Tangent bounds for a 2D quantum dot with 13 electrons (8 up, 5 down) at coupling 1/4

In the 2D continuum and in oscillator units, 13 electrons (8 up, 5 down) have H = Σ (pᵢ² + rᵢ²)/2 + Σ 1/(4rᵢⱼ), with 78 pairs. Bound the lowest energy E.

Final and intermediate bounds are rounded outwards (lower ones down, upper ones up), with their coefficients rounded in the safe direction. Gaps come from the printed bounds.

1. No repulsion. The shells hold 1, 2, 3, 2 up and 1, 2, 2 down, with 20 quanta in all, so E ≥ 20 + 13 = 33.

2. One tangent. 1/r is convex in r², so 1/r ≥ 3/(2d) − r²/(2d³) for any d > 0, which leaves a solvable oscillator. The sum of rᵢⱼ² is the particle number times the sum of squared distances from the centre of mass, so only the relative modes soften, to a frequency Ω. Here Ω² = 1 − 3.25/d³ and the constant is 29.25/d. Filling shells, the relative modes give at least 32Ω. At and near the optimized d:
d = 2.2: Ω = √(1 − 3.25/2.2³) ≥ 0.8335 and E ≥ 1 + 32·0.8335 + 29.25/2.2 ≥ 40.967
d = 2.46: Ω = √(1 − 3.25/2.46³) ≥ 0.8841 and E ≥ 1 + 32·0.8841 + 29.25/2.46 ≥ 41.181
d = 3.1: Ω = √(1 − 3.25/3.1³) ≥ 0.9438 and E ≥ 1 + 32·0.9438 + 29.25/3.1 ≥ 40.637

3. A determinant. Fill the unit oscillator's orbitals, labelled by right and left circular quanta: (0,0) (1,0) (0,1) (2,0) (1,1) (0,2) (3,0) (0,3) for spin up; (0,0) (1,0) (0,1) (2,0) (0,2) for spin down. The pair distribution follows from the form factors ⟨a|e^(ik·r)|b⟩, quoted without e^(−x/2), where x = k²/2. Each mode contributes the Laguerre polynomial Lₙ(y) on the diagonal, and the squared modulus (m!/n!)y^(n−m)[Lₘ^(n−m)(y)]² between m < n quanta, with y = x/2.
The diagonal form factors sum to 13 − 10x + 3x²/2 − x³/24, whose square is 169 − 260x + 139x² − 373x³/12 + 37x⁴/12 − x⁵/8 + x⁶/576.
Exchange removes the sum of all squared moduli, 8 + 11x²/2 − x³ + 23x⁴/96 + x⁵/96 + x⁶/576 (spin up) and 5 + 2x² + x⁴/16 (spin down).
Halving the rest, Σ⟨e^(ik·rᵢⱼ)⟩ = (78 − 130x + 263x²/4 − 361x³/24 + 89x⁴/64 − 13x⁵/192)e^(−x). By Fourier transformation, xʲe^(−x) adds to ⟨rˢ⟩ the Gaussian's value times (−s/2)(1 − s/2)…(j − 1 − s/2).
In Σ⟨1/rᵢⱼ⟩ the powers of x count as 1, 1/2, 3/4, 15/8, … times √(π/2), which gives (78 − 65 + 789/16 − 1805/64 + 9345/1024 − 4095/2048)·√(π/2) ≤ 51.682.
No particle can lose a quantum, so the centre of mass is in its ground state, and the relative motion has the oscillator energy 20 + 12 = 32, half of it kinetic.

4. The upper bound. Stretching only the relative coordinates by t gives ⟨H⟩ ≤ 1 + 16/t² + 16t² + 12.921/t. At t = 1.1, E ≤ 45.330.

Result: 41.181 ≤ E ≤ 45.330. The gap is 33.6% of the trial energy's rise above step 1, 12.33. The trial state's pairs have an rms distance of 1.1·√(13·32/78) ≈ 2.54 and a mean 1/r of 0.602, where step 2's tangent at d = 2.46 credits them with 0.393.

The single tangent and the same determinant at other couplings, with gaps relative to the upper bound's rise above 33:
Coupling 0.05: 34.6777 ≤ 1 + 32·√(1 − 0.65/2.34³) + 5.85/2.34 ≤ E ≤ 1 + 16(1.02² + 1/1.02²) + 2.5841/1.02 ≤ 35.5586, a gap of 34.4%
Coupling 0.15: 37.969 ≤ 1 + 32·√(1 − 1.95/2.4³) + 17.55/2.4 ≤ E ≤ 1 + 16(1.06² + 1/1.06²) + 7.7523/1.06 ≤ 40.532, a gap of 34.0%
Coupling 0.375: 45.092 ≤ 1 + 32·√(1 − 4.875/2.5³) + 43.875/2.5 ≤ E ≤ 1 + 16(1.14² + 1/1.14²) + 19.38075/1.14 ≤ 51.106, a gap of 33.2%
Coupling 0.625: 52.614 ≤ 1 + 32·√(1 − 8.125/2.66³) + 73.125/2.66 ≤ E ≤ 1 + 16(1.22² + 1/1.22²) + 32.30125/1.22 ≤ 62.041, a gap of 32.5%
Coupling 1.25: 69.96 ≤ 1 + 32·√(1 − 16.25/2.96³) + 146.25/2.96 ≤ E ≤ 1 + 16(1.4² + 1/1.4²) + 64.6025/1.4 ≤ 86.67, a gap of 31.1%